Choosing moments to bound the energy of the nonatetraenyl cation in the Pariser–Parr–Pople model

The neutral parent is C₉H₁₁, with the SMILES [CH2]C=CC=CC=CC=C. Its nine carbons, numbered in that order, have one π orbital each, and the eight bonds are 1–2–…–9. The Hamiltonian is H = −t Σ hᵢⱼ + U Σ nᵢ↑nᵢ↓ + Σ Vᵢⱼ(nᵢ − 1)(nⱼ − 1), where hᵢⱼ = Σσ (c†ᵢσ cⱼσ + h.c.) hops along a bond. Here t = 2.4 eV and U = 11.13 eV. The geometry is idealized as flat, with bonds of 1.4 Å and 120° angles; 1–2–3–4, 2–3–4–5, 3–4–5–6, 4–5–6–7, 5–6–7–8 and 6–7–8–9 are trans. The last sum has each pair of atoms once. At r Å apart, Vᵢⱼ is the Mataga–Nishimoto form U/(1 + Ur/14.4) rounded to 0.01 eV, which at the shortest distances gives 5.35 eV at 1.40 Å, 3.87 eV at 2.425 Å and 2.88 eV at 3.70 Å.

E₀ is the lowest energy of this finite lattice model with eight π electrons. Which of 11 families of constraints raise a lower bound on it most cheaply?

Bounds are rounded outwards (lower ones down, upper ones up), and in the table of candidates, shares between 1.5% and 2% are rounded down. Unless stated otherwise, gaps and percentages come from the printed numbers.

The Hückel levels are ±4.5651, ±3.8833, ±2.8214, ±1.4833 and 0 eV, so eight free electrons close a shell below a gap of 1.4833 eV, at a total of −25.51 eV. With the interaction, the best determinant found, which breaks spin symmetry with |n↑ − n↓| up to 0.63, gives E₀ ≤ −15.657 eV, and a Lanczos vector of spin 0 over 15,876 determinants gives E₀ ≤ −17.627 eV. Their difference, 1.970 eV, serves as the correlation energy.

A ground state makes the matrix ⟨A†B⟩ positive semidefinite for A, B in any list of operators, and has ⟨A†(Σnᵢ − 8)⟩ = 0, so the least ⟨H⟩ under these conditions is a lower bound. The first list has 1, cᵢσ, nᵢ, nᵢ↑nᵢ↓, cᵢ↑cᵢ↓, the spins Sᵢ and their adjoints. Averaging over spin rotations and the symmetry (1↔9, 2↔8, 3↔7, 4↔6) leaves 146 unknown moments, and the bound is −26.551 eV. No state has the optimal moments found. They make atom 4 empty, single and double with probabilities p₀ = 0.091, p₁ = 0.909 and p₂ = 0.000, for which Cauchy–Schwarz limits √(⟨h₃₄⟩² + ⟨h₄₅⟩²) to √(8p₁)(√p₀ + √p₂) = 0.81, yet they have √(1.350² + 1.238²) = 1.83.

At atom 2 the equations of motion are
  [c₂↑, H] = −2.4c₁↑ − 2.4c₃↑ + 11.13n₂↓c₂↑ + φc₂↑,
  [n₂↓c₂↑, H] = 11.13n₂↓c₂↑ + φn₂↓c₂↑ − 2.4(n₂↓c₁↑ − S⁻₂c₁↓ + c†₁↓c₂↑c₂↓) − 2.4(n₂↓c₃↑ − S⁻₂c₃↓ + c†₃↓c₂↑c₂↓),
where φ = 5.35(n₁ − 1) + 5.35(n₃ − 1) + 3.87(n₄ − 1) + 2.88(n₅ − 1) + … is the potential of the other atoms.
They suggest some of these 11 candidates, each taken together with adjoints, spin-rotated images and i ↔ j:
- Hubbard operators: nᵢ↓cᵢ↑ on the 9 atoms
- hops: Σσ c†ᵢσ cⱼσ on the 8 bonds
- spin-flip hops: c†ᵢ↑cⱼ↓ on the 8 bonds
- spin-dressed electrons: Sᶻᵢcⱼ↑ + S⁻ᵢcⱼ↓ on the 8 bonds
- pair-dressed holes: c†ⱼ↓cᵢ↑cᵢ↓ on the 8 bonds
- exchange operators: Sᵢ·Sⱼ on the 8 bonds
- assisted hops: Σσ (nᵢ,−σ − ½)c†ᵢσ cⱼσ on the 8 bonds
- distant charge dressings: nᵢcₖ↑ on the 7 pairs i, k two bonds apart
- distant pair dressings: c†ₖ↓cᵢ↑cᵢ↓ on the 7 pairs i, k two bonds apart
- three-site operators: the spin-½ parts of c†cc, one factor per atom, on the 7 connected triples
- four-site density matrices: ρ ⪰ 0 on the 6 connected sets of four

Each round tries every candidate left. The table gives the share of the remaining gap that it closes, and in brackets the moments that it adds. Of those that close at least 2% and a third of the round's largest share, the best per added moment is kept. A row ends when its family is kept. We stop after three rounds. Figures for sets whose bounds aren't printed use unrounded values.

candidate | round 1 | round 2 | round 3
Hubbard operators | 67% (56)
hops | 36% (96) | 15% (88) | 27% (48)
spin-flip hops | 3% (68) | 0% (60) | 0% (33)
spin-dressed electrons | 0% (125) | 24% (169) | 17% (93)
pair-dressed holes | 43% (118) | 3% (166) | 9% (93)
exchange operators | 0% (72) | 0% (72) | <0.1% (39)
assisted hops | 40% (255) | 12% (239) | 9% (126)
distant charge dressings | 1% (103) | 15% (141) | 3% (91)
distant pair dressings | 1.6% (97) | 11% (139) | 4% (89)
three-site operators | 0% (480) | 5% (617) | 15% (442)
four-site density matrices | 92% (2498) | 81% (2466)

round | added | moments | largest block | seconds for the kept set | E₀ ≥ | gap/correlation energy
1 | Hubbard operators | 202 | 10 | 0.2 | −20.537 | 148%
2 | four-site density matrices | 2668 | 20 | 48 | −18.170 | 28%
3 | hops | 2716 | 20 | 49 | −18.025 | 20%

The spin-dressed electrons work together with the Hubbard operators: they raise the bound by under 0.001 eV in round 1, but by 0.705 eV in round 2. Once the Hubbard operators are in, the gain from pair-dressed holes falls from 3.873 eV to 0.097 eV. Leaving one family out of the final set multiplies its gap by 1.35 (Hubbard operators), 6.2 (four-site density matrices) and 1.36 (hops).

Here are some uncertified moments of the optima found, beside the symmetry-averaged trial state's. Spin correlations are left out where the energy needn't fix them yet.

moment | round 1 | round 2 | round 3 | trial state
⟨n₁⟩ | 0.858 | 0.854 | 0.859 | 0.861
⟨n₂⟩ | 0.895 | 0.945 | 0.946 | 0.964
⟨n₃⟩ | 0.885 | 0.854 | 0.851 | 0.827
⟨n₄⟩ | 0.913 | 0.927 | 0.925 | 0.944
⟨n₅⟩ | 0.901 | 0.840 | 0.836 | 0.809
⟨n₁↑n₁↓⟩ | 0.043 | 0.067 | 0.066 | 0.071
⟨n₂↑n₂↓⟩ | 0.125 | 0.145 | 0.142 | 0.149
⟨n₃↑n₃↓⟩ | 0.086 | 0.110 | 0.106 | 0.100
⟨n₄↑n₄↓⟩ | 0.108 | 0.148 | 0.143 | 0.154
⟨n₅↑n₅↓⟩ | 0.098 | 0.118 | 0.109 | 0.102
⟨h₁₂⟩ | 1.427 | 1.419 | 1.410 | 1.489
⟨h₂₃⟩ | 1.089 | 1.047 | 1.033 | 0.955
⟨h₃₄⟩ | 1.202 | 1.276 | 1.277 | 1.281
⟨h₄₅⟩ | 1.169 | 1.189 | 1.170 | 1.146
⟨S₁·S₂⟩ | – | −0.364 | −0.369 | −0.403
⟨S₂·S₃⟩ | – | −0.176 | −0.184 | −0.144
⟨S₃·S₄⟩ | – | −0.250 | −0.269 | −0.258
⟨S₄·S₅⟩ | – | −0.195 | −0.217 | −0.192

The mean occupations per one-electron orbital, each rounded on its own, are:

level | round 1 | round 2 | round 3 | trial state
−4.5651 | 1.953 | 1.926 | 1.918 | 1.938
−3.8833 | 1.929 | 1.938 | 1.932 | 1.918
−2.8214 | 1.853 | 1.948 | 1.941 | 1.877
−1.4833 | 1.509 | 1.775 | 1.756 | 1.792
0.0000 | 0.555 | 0.164 | 0.181 | 0.162
1.4833 | 0.130 | 0.067 | 0.068 | 0.121
2.8214 | 0.050 | 0.057 | 0.062 | 0.080
3.8833 | 0.019 | 0.075 | 0.073 | 0.064
4.5651 | 0.002 | 0.050 | 0.068 | 0.048

With the multipliers checked in interval arithmetic, the families kept give −18.025 ≤ E₀ ≤ −17.627 eV. For the plain Hubbard model on the same graph, in units of t, here is the bracket with the first list and Hubbard operators, and the share of it that one more family closes. Families that would need 1800 moments or more in the original model are left out.

model | Hubbard, U = 1t | Hubbard, U = 2t | Hubbard, U = 4t
E₀ ≤ | −9.002 | −7.706 | −5.932
E₀ ≥ | −9.152 | −8.145 | −6.858
hops | 0% | 0% | 0%
spin-flip hops | 0% | 0% | 0%
spin-dressed electrons | 55% | 54% | 53%
pair-dressed holes | 10% | 7% | 5%
exchange operators | 0% | 0% | 0%
assisted hops | 0% | 2% | 7%
distant charge dressings | 21% | 15% | 10%
distant pair dressings | 17% | 12% | 7%
three-site operators | 14% | 11% | 8%